Three particles on a line with contact forces, of masses 1, 3 and 1

In the 1D continuum (ħ = 1), three particles with masses 1, 3 and 1 have
H = p₁²/2 + p₂²/6 + p₃²/2 − 4δ(x₁₂) − δ(x₁₃) − δ(x₂₃).
E is the bottom of the spectrum at zero total momentum, with no exchange symmetry imposed. Here xᵢⱼ = xᵢ − xⱼ.

Final and intermediate bounds are rounded outwards (lower ones down, upper ones up). Percentage gaps come from the printed bounds.

1. Pairs. If the momentum k is conjugate to a separation x, the lowest level of ak² − gδ(x) is −g²/(4a). A sum of such terms is at least the sum of their minima, and repulsions can be dropped. If each particle splits its kinetic energy equally among its pairs, they get a = 1/3, 1/2, 1/3, and E ≥ −(16/(1/3) + 1/(1/2) + 1/(1/3))/4 = −13.25.

2. Better shares. Each of these momenta is conjugate to its pair's separation, and is squared using p₁ + p₂ + p₃ = 0:
k₁₂ = 0.7p₁ − 0.3p₂, k₁₂² = 0.7p₁² + 0.3p₂² − 0.21p₃²
k₁₃ = p₁/6 − 5p₃/6, k₁₃² = p₁²/6 − 5p₂²/36 + 5p₃²/6
k₂₃ = 0.06p₂ − 0.94p₃, k₂₃² = −0.0564p₁² + 0.06p₂² + 0.94p₃²
The kinetic energy is at least 0.655k₁₂² + 0.368k₁₃² + 0.352k₂₃², term by term:
p₁²: 0.7·0.655 + (1/6)·0.368 − 0.0564·0.352 ≤ 1/2
p₂²: 0.3·0.655 − (5/36)·0.368 + 0.06·0.352 ≤ 1/6
p₃²: −0.21·0.655 + (5/6)·0.368 + 0.94·0.352 ≤ 1/2
So E ≥ −(16/0.655 + 1/0.368 + 1/0.352)/4 ≥ −7.497.

3. Local energy. The kinks of ψ = exp(−(1/4)(12|x₁₂| + 2|x₁₃| + 3|x₂₃|)) cancel every δ. With the particles in a given order, ψ decays along each gap at a rate that sums the coefficients across it. Let Q = Σ (change of rate at a particle)²/(its mass). With rates in units of 1/4, Hψ/ψ = −(1/32)Q. Up to symmetry the orders are
123: rates 14, 5; Q = 14² + 9²/3 + 5² = 248
132: rates 14, 15; Q = 14² + 1² + 15²/3 = 272
213: rates 15, 5; Q = 15²/3 + 10² + 5² = 200
By Barta's inequality the worst order, 132, gives E ≥ −(1/32)·272 = −8.5.

4. The same ψ as a trial state. An order's weight is its relative multiplicity (1 unless marked) over the product of its rates:
Σ weights = 1/70 + 1/210 + 1/75 = 17/525 ≤ 0.032381,
Σ weights·Q = 248/70 + 272/210 + 200/75 = 788/105 ≥ 7.5047,
so E ≤ −(1/32)·7.5047/0.032381 ≤ −7.242.

Result: −7.497 ≤ E ≤ −7.242. Relative to the trial state's total binding, 7.242, the gaps are 83.0% (equal shares), 3.5% (tuned shares) and 17.4% (local energy). Orders equivalent to 132 hold 14.7% of ψ², and those equivalent to 123, with the largest weight, hold 44.1%.

The same argument bounds each pair of fragments. Their largest Q add up to one of these values, each shown for one split:
23 and 1: 3²/3 + 3² = 12
13 and 2: 2² + 2² = 8
12 and 3: 12² + 12²/3 = 192
So the break-up threshold is at least −(1/32)·192 = −6, and the cluster is bound by at least 1.242.

Second case. Three particles with masses 3, 1 and 1 have
H = p₁²/6 + p₂²/2 + p₃²/2 − 3δ(x₁₂) − δ(x₁₃) − δ(x₂₃).

1. Pairs. If each particle splits its kinetic energy equally among its pairs, they get a = 1/3, 1/3, 1/2, and E ≥ −(9/(1/3) + 1/(1/3) + 1/(1/2))/4 = −8.

2. Better shares. Each of these momenta is conjugate to its pair's separation, and is squared using p₁ + p₂ + p₃ = 0:
k₁₂ = 0.3p₁ − 0.7p₂, k₁₂² = 0.3p₁² + 0.7p₂² − 0.21p₃²
k₁₃ = p₁/8 − 7p₃/8, k₁₃² = p₁²/8 − 7p₂²/64 + 7p₃²/8
k₂₃ = p₂/4 − 3p₃/4, k₂₃² = −3p₁²/16 + p₂²/4 + 3p₃²/4
The kinetic energy is at least 0.636k₁₂² + 0.39k₁₃² + 0.389k₂₃², term by term:
p₁²: 0.3·0.636 + (1/8)·0.39 − (3/16)·0.389 ≤ 1/6
p₂²: 0.7·0.636 − (7/64)·0.39 + (1/4)·0.389 ≤ 1/2
p₃²: −0.21·0.636 + (7/8)·0.39 + (3/4)·0.389 ≤ 1/2
So E ≥ −(9/0.636 + 1/0.39 + 1/0.389)/4 ≥ −4.822.

3. Local energy. The kinks of ψ = exp(−(1/4)(9|x₁₂| + 3|x₁₃| + 2|x₂₃|)) cancel every δ. With rates in units of 1/4, Hψ/ψ = −(1/32)Q. Up to symmetry the orders are
123: rates 12, 5; Q = 12²/3 + 7² + 5² = 122
132: rates 12, 11; Q = 12²/3 + 1² + 11² = 170
213: rates 11, 5; Q = 11² + 6²/3 + 5² = 158
By Barta's inequality the worst order, 132, gives E ≥ −(1/32)·170 = −85/16 ≥ −5.313.

4. The same ψ as a trial state.
Σ weights = 1/60 + 1/132 + 1/55 = 7/165 ≤ 0.042425,
Σ weights·Q = 122/60 + 170/132 + 158/55 = 1022/165 ≥ 6.1939,
so E ≤ −(1/32)·6.1939/0.042425 ≤ −4.562.

Result: −4.822 ≤ E ≤ −4.562. Relative to the trial state's total binding, 4.562, the gaps are 75.4% (equal shares), 5.7% (tuned shares) and 16.5% (local energy). Orders equivalent to 132 hold 17.9% of ψ², and those equivalent to 213, with the largest weight, hold 42.9%.

The same argument bounds each pair of fragments. Their largest Q add up to one of these values, each shown for one split:
23 and 1: 2² + 2² = 8
13 and 2: 3²/3 + 3² = 12
12 and 3: 9²/3 + 9² = 108
So the break-up threshold is at least −(1/32)·108 = −3.375, and the cluster is bound by at least 1.187.

Third case. Three particles with masses 1, 3 and 1 have
H = p₁²/2 + p₂²/6 + p₃²/2 − 3δ(x₁₂) − δ(x₁₃) − δ(x₂₃).

1. Pairs. If each particle splits its kinetic energy equally among its pairs, they get a = 1/3, 1/2, 1/3, and E ≥ −(9/(1/3) + 1/(1/2) + 1/(1/3))/4 = −8.

2. Better shares. Each of these momenta is conjugate to its pair's separation, and is squared using p₁ + p₂ + p₃ = 0:
k₁₂ = 0.7p₁ − 0.3p₂, k₁₂² = 0.7p₁² + 0.3p₂² − 0.21p₃²
k₁₃ = p₁/5 − 0.8p₃, k₁₃² = p₁²/5 − 0.16p₂² + 0.8p₃²
k₂₃ = p₂/10 − 0.9p₃, k₂₃² = −0.09p₁² + p₂²/10 + 0.9p₃²
The kinetic energy is at least 0.647k₁₂² + 0.394k₁₃² + 0.356k₂₃², term by term:
p₁²: 0.7·0.647 + 0.2·0.394 − 0.09·0.356 ≤ 1/2
p₂²: 0.3·0.647 − 0.16·0.394 + 0.1·0.356 ≤ 1/6
p₃²: −0.21·0.647 + 0.8·0.394 + 0.9·0.356 ≤ 1/2
So E ≥ −(9/0.647 + 1/0.394 + 1/0.356)/4 ≥ −4.815.

3. Local energy. The kinks of ψ = exp(−(1/4)(9|x₁₂| + 2|x₁₃| + 3|x₂₃|)) cancel every δ. With rates in units of 1/4, Hψ/ψ = −(1/32)Q. Up to symmetry the orders are
123: rates 11, 5; Q = 11² + 6²/3 + 5² = 158
132: rates 11, 12; Q = 11² + 1² + 12²/3 = 170
213: rates 12, 5; Q = 12²/3 + 7² + 5² = 122
By Barta's inequality the worst order, 132, gives E ≥ −(1/32)·170 = −85/16 ≥ −5.313.

4. The same ψ as a trial state.
Σ weights = 1/55 + 1/132 + 1/60 = 7/165 ≤ 0.042425,
Σ weights·Q = 158/55 + 170/132 + 122/60 = 1022/165 ≥ 6.1939,
so E ≤ −(1/32)·6.1939/0.042425 ≤ −4.562.

Result: −4.815 ≤ E ≤ −4.562. Relative to the trial state's total binding, 4.562, the gaps are 75.4% (equal shares), 5.5% (tuned shares) and 16.5% (local energy). Orders equivalent to 132 hold 17.9% of ψ², and those equivalent to 123, with the largest weight, hold 42.9%.

The same argument bounds each pair of fragments. Their largest Q add up to one of these values, each shown for one split:
23 and 1: 3²/3 + 3² = 12
13 and 2: 2² + 2² = 8
12 and 3: 9² + 9²/3 = 108
So the break-up threshold is at least −(1/32)·108 = −3.375, and the cluster is bound by at least 1.187.